Proving Temple's hypothesis for ¹A₁, ³B₂ and ¹B₂ in Li₂H⁵⁺ (equilateral triangle, R = 0.6 bohr)

Two electrons move in the continuum around fixed nuclei: Li(1), Li(2) and H form an equilateral triangle of side R, where R = 0.6. In atomic units Ĥ = h₁ + h₂ + 1/r₁₂, with h = −∇²/2 − 3/r_Li(1) − 3/r_Li(2) − 1/r_H. Energies omit the nuclear repulsion, 2·3/0.6 + 9/0.6 = 25. The point group is C2v, with Li(1) at (0, 0.30, −0.07), Li(2) at (0, −0.30, −0.07) and H at (0, 0, 0.45). In each of the sectors ¹A₁ (totally symmetric), ³B₂ (transforming like y) and ¹B₂, the levels are E₀ ≤ E₁ ≤ …, with each multiplet counted once. How much repulsion must a bound on E₁ keep for Temple's inequality to bound E₀?

Bounds are rounded outwards (lower ones and ρ down, upper ones up). Gaps and widths come from the printed numbers, and the gaps are rounded up.

For a normalized ψ of K symmetrized correlated Gaussians, λ = ⟨Ĥ⟩ is an upper bound and r = (Ĥ − λ)ψ is the residual. If λ < ρ ≤ E₁, then (Ĥ − E₀)(Ĥ − ρ) ≥ 0, which gives Temple's E₀ ≥ λ − ‖r‖²/(ρ − λ). Even with half its kinetic energy, h is certified to stay above −17.1. So with T the electrons' kinetic energy and any s > 0, Ĥ + c ≥ (T + s)/2 for c = 34.2 + s/2. Dividing the product by Ĥ + c discounts the residual's short wavelengths, and gives the weighted bound E₀ ≥ λ − μ(ρ + c)/(ρ − λ) for a certified μ ≥ 2⟨r|(T + s)⁻¹|r⟩. Both norms are rounded up far enough to cover the rounding of λ.

The states of h below −1.94 are counted by the eigenvalues above 1 of its Birman–Schwinger kernel. Expanding that in 1518 Sturmians, with a bound on the rest, shows that eigenvalue number 15 is at most 0.918, so there are only 14: 7×a₁ + 3×b₂ + 3×b₁ + a₂. Gaussian orbitals |i⟩ approximate those, and 4×a₁ + 2×b₂ + a₂ + 2×b₁ more, marked °, allow for correlation. Bounds on their residuals prove h ≥ Σ eᵢ|i⟩⟨i| − 1.94(1 − P), where P projects on all 23. These are the main ones used below, with their radius about the centre of charge, their mean inverse distance from each kind of centre (which shows where they sit) and their e:

orbital | √⟨r²⟩ | ⟨1/r_Li(1)⟩ | ⟨1/r_H⟩ | e
1a₁ | 0.479 | 2.72 | 1.87 | −12.195
1b₂ | 0.694 | 2.29 | 1.40 | −7.238
2a₁ | 0.886 | 1.36 | 1.84 | −5.547
3a₁ | 1.3 | 1.04 | 0.89 | −4.203
2b₂ | 1.7 | 0.87 | 0.74 | −2.966
3b₂ | 1.6 | 0.80 | 0.76 | −2.765
6a₁ | 2.1 | 0.66 | 0.76 | −2.525
8a₁° | 1.2 | 1.66 | 1.88 | −0.867
4b₂° | 1.3 | 2.18 | 1.19 | −0.854
5b₂° | 1.1 | 1.97 | 1.41 | −0.837
9a₁° | 1.3 | 1.53 | 1.56 | −0.672
10a₁° | 1.3 | 1.62 | 1.55 | −0.607

Without repulsion a configuration has its bare energy, the sum of its e. A state with an electron outside P is only known to lie above −12.195 − 1.94 = −14.135, a ceiling on every bound from these orbitals. Bazley's projection restores part of the repulsion: by Cauchy–Schwarz, 1/r₁₂ is at least the operator that is (Q r₁₂ Q)⁻¹ on a set Q of configurations and 0 elsewhere, so that replacement lowers every level. A bound is set either by an eigenvalue of the matrix inside Q or by something left outside. Q starts from the lowest two configurations. Each later step adds the lowest one outside if that holds the bound down, and otherwise the one that gains most at that step. The first few give a certificate: with their bare energies D on a diagonal and a rounded matrix M ≥ Q r₁₂ Q, completing squares in D + M⁻¹ − x leaves as many negative ones as there are eigenvalues below x. That is done with the exact M⁻¹ and shown rounded, without terms under 0.0005, and rounding M and x can leave it a little below the table's row for the same configurations. The conclusions use each table's last row, and not these short certificates. Each table also shows how far below λ the two bounds on E₀ fall with that ρ, rounded up.

¹A₁ has 11·12/2 (a₁⊗a₁) + 5·6/2 (b₂⊗b₂) + 5·6/2 (b₁⊗b₁) + 2·3/2 (a₂⊗a₂) = 99 configurations. With K = 256 (44 s), λ = −22.35585156, ‖r‖² = 0.420, s = 10, c = 39.2 and μ = 2.26×10⁻⁶.

added to Q | its bare energy | ρ set by | ρ | ρ − λ | Temple gap | weighted gap
nothing |  | 1a₁ 2a₁ | −17.742 | 4.61385156 | 0.0911 | 0.00001052
(1a₁)² | −12.195 − 12.195 = −24.390 | 1a₁ 2a₁ | −17.742 | 4.61385156 | 0.0911 | 0.00001052
1a₁ 2a₁ | −12.195 − 5.547 = −17.742 | Q's matrix | −16.583 | 5.77285156 | 0.0728 | 0.00000886
1a₁ 6a₁ | −12.195 − 2.525 = −14.720 | Q's matrix | −16.544 | 5.81185156 | 0.0723 | 0.00000882
1a₁ 10a₁° | −12.195 − 0.607 = −12.802 | Q's matrix | −16.488 | 5.86785156 | 0.0716 | 0.00000875
1a₁ 9a₁° | −12.195 − 0.672 = −12.867 | Q's matrix | −16.472 | 5.88385156 | 0.0714 | 0.00000873
1b₂ 5b₂° | −7.238 − 0.837 = −8.075 | Q's matrix | −16.462 | 5.89385156 | 0.0713 | 0.00000872
all 99 |  | Q's matrix | −16.397 | 5.95885156 | 0.0705 | 0.00000865

Dropping the repulsion already gives ρ > λ. For the first three, with x = −16.546:

rows of M | rows of M⁻¹, to four decimals | diagonal of D + M⁻¹ − x
0.616  −0.026  −0.009 | 1.6258  0.0533  0.0145 | −6.2182
−0.026  0.865  −0.267 | 0.0533  1.2077  0.1621 | 0.0117
−0.009  −0.267  1.992 | 0.0145  0.1621  0.5238 | 2.3498

The quadratic form is about −6.218(v₁ − 0.009v₂ − 0.002v₃)² + 2.350(v₃ + 0.069v₂)² + 0.0010v₂². Outside Q nothing is below 1a₁ 3a₁ at −16.398, so E₁ ≥ −16.546, against the table's −16.544.

³B₂ has 11·5 (a₁⊗b₂) + 5·2 (b₁⊗a₂) = 65 configurations. With K = 256 (45 s), λ = −18.1623738, ‖r‖² = 0.509, s = 10, c = 39.2 and μ = 4.78×10⁻⁶.

added to Q | its bare energy | ρ set by | ρ | ρ − λ | Temple gap | weighted gap
nothing |  | 1a₁ 2b₂ | −15.161 | 3.0013738 | 0.170 | 0.0000383
1a₁ 1b₂ | −12.195 − 7.238 = −19.433 | 1a₁ 2b₂ | −15.161 | 3.0013738 | 0.170 | 0.0000383
1a₁ 2b₂ | −12.195 − 2.966 = −15.161 | 1a₁ 3b₂ | −14.960 | 3.2023738 | 0.159 | 0.0000362
1a₁ 3b₂ | −12.195 − 2.765 = −14.960 | Q's matrix | −14.561 | 3.6013738 | 0.142 | 0.0000328
1a₁ 4b₂° | −12.195 − 0.854 = −13.049 | Q's matrix | −14.539 | 3.6233738 | 0.141 | 0.0000326
1a₁ 5b₂° | −12.195 − 0.837 = −13.032 | Q's matrix | −14.515 | 3.6473738 | 0.140 | 0.0000324
1b₂ 8a₁° | −7.238 − 0.867 = −8.105 | Q's matrix | −14.513 | 3.6493738 | 0.140 | 0.0000324
all 65 |  | Q's matrix | −14.500 | 3.6623738 | 0.139 | 0.0000323

Dropping the repulsion already gives ρ > λ. For the first three, with x = −14.562:

rows of M | rows of M⁻¹, to four decimals | diagonal of D + M⁻¹ − x
0.894  −0.153  0.049 | 1.1375  0.1011  −0.0298 | −3.7335
−0.153  1.695  −0.088 | 0.1011  0.6007  0.0305 | 0.0017
0.049  −0.088  1.570 | −0.0298  0.0305  0.6396 | 0.2416

The quadratic form is about −3.733(v₁ − 0.027v₂ + 0.008v₃)² + 0.242(v₃ + 0.123v₂)² + 0.0008v₂². Outside Q nothing is below the ceiling at −14.135, so E₁ ≥ −14.562, against the table's −14.561.

¹B₂ has 11·5 (a₁⊗b₂) + 5·2 (b₁⊗a₂) = 65 configurations. With K = 256 (43 s), λ = −17.4412696, ‖r‖² = 0.443, s = 10, c = 39.2 and μ = 6.99×10⁻⁶.

added to Q | its bare energy | ρ set by | ρ | ρ − λ | Temple gap | weighted gap
nothing |  | 1a₁ 2b₂ | −15.161 | 2.2802696 | 0.195 | 0.0000737
1a₁ 1b₂ | −12.195 − 7.238 = −19.433 | 1a₁ 2b₂ | −15.161 | 2.2802696 | 0.195 | 0.0000737
1a₁ 2b₂ | −12.195 − 2.966 = −15.161 | 1a₁ 3b₂ | −14.960 | 2.4812696 | 0.179 | 0.0000683
1a₁ 3b₂ | −12.195 − 2.765 = −14.960 | Q's matrix | −14.537 | 2.9042696 | 0.153 | 0.0000594
1a₁ 4b₂° | −12.195 − 0.854 = −13.049 | Q's matrix | −14.505 | 2.9362696 | 0.151 | 0.0000588
1a₁ 5b₂° | −12.195 − 0.837 = −13.032 | Q's matrix | −14.471 | 2.9702696 | 0.150 | 0.0000582
1b₂ 3a₁ | −7.238 − 4.203 = −11.441 | Q's matrix | −14.461 | 2.9802696 | 0.149 | 0.0000581
all 65 |  | Q's matrix | −14.439 | 3.0022696 | 0.148 | 0.0000577

Dropping the repulsion already gives ρ > λ. For the first three, with x = −14.538:

rows of M | rows of M⁻¹, to four decimals | diagonal of D + M⁻¹ − x
0.639  −0.193  0.063 | 1.6258  0.1834  −0.0553 | −3.2692
−0.193  1.685  −0.087 | 0.1834  0.6159  0.0269 | −0.0071
0.063  −0.087  1.565 | −0.0553  0.0269  0.6427 | 0.2207

The quadratic form is about −3.269(v₁ − 0.056v₂ + 0.017v₃)² + 0.222(v₃ + 0.107v₂)² + 0.0006v₂². Outside Q nothing is below the ceiling at −14.135, so E₁ ≥ −14.538, against the table's −14.537.

Below, E₀ is enclosed by λ and the smallest gap. Separate Ritz calculations bound E₁ from above. The width of E₀'s enclosure is given relative to the ionization energy (the ion's ground energy, from a separate trial function, less this level's upper bound: −12.194 + 22.355 = 10.161 for ¹A₁, −12.194 + 18.162 = 5.968 for ³B₂, −12.194 + 17.441 = 5.247 for ¹B₂).

sector | leading configurations of E₀ → E₁ (uncertified) | E₀ | width | E₁ | E₁ − E₀
¹A₁ | (1a₁)² (99%) → 1a₁ 2a₁ (97%) | [−22.35586021, −22.35585156] | 0.000085% | [−16.397, −16.328] | [5.958, 6.028]
³B₂ | 1a₁ 1b₂ (over 99%) → 1a₁ 2b₂ (97%) | [−18.1624061, −18.1623738] | 0.00054% | [−14.5, −14.455] | [3.662, 3.708]
¹B₂ | 1a₁ 1b₂ (97%) → 1a₁ 2b₂ (97%) | [−17.4413273, −17.4412696] | 0.0011% | [−14.439, −14.341] | [3.002, 3.101]

The second Ritz value of ψ's Gaussians, −16.279 in ¹A₁ and −14.431 in ³B₂, is above E₁ and would be a false ρ. The lowest triplet is ³B₂, as the same methods give ³A₁ ≥ −16.627, ³B₁ ≥ −16.188 and ³A₂ ≥ −14.227.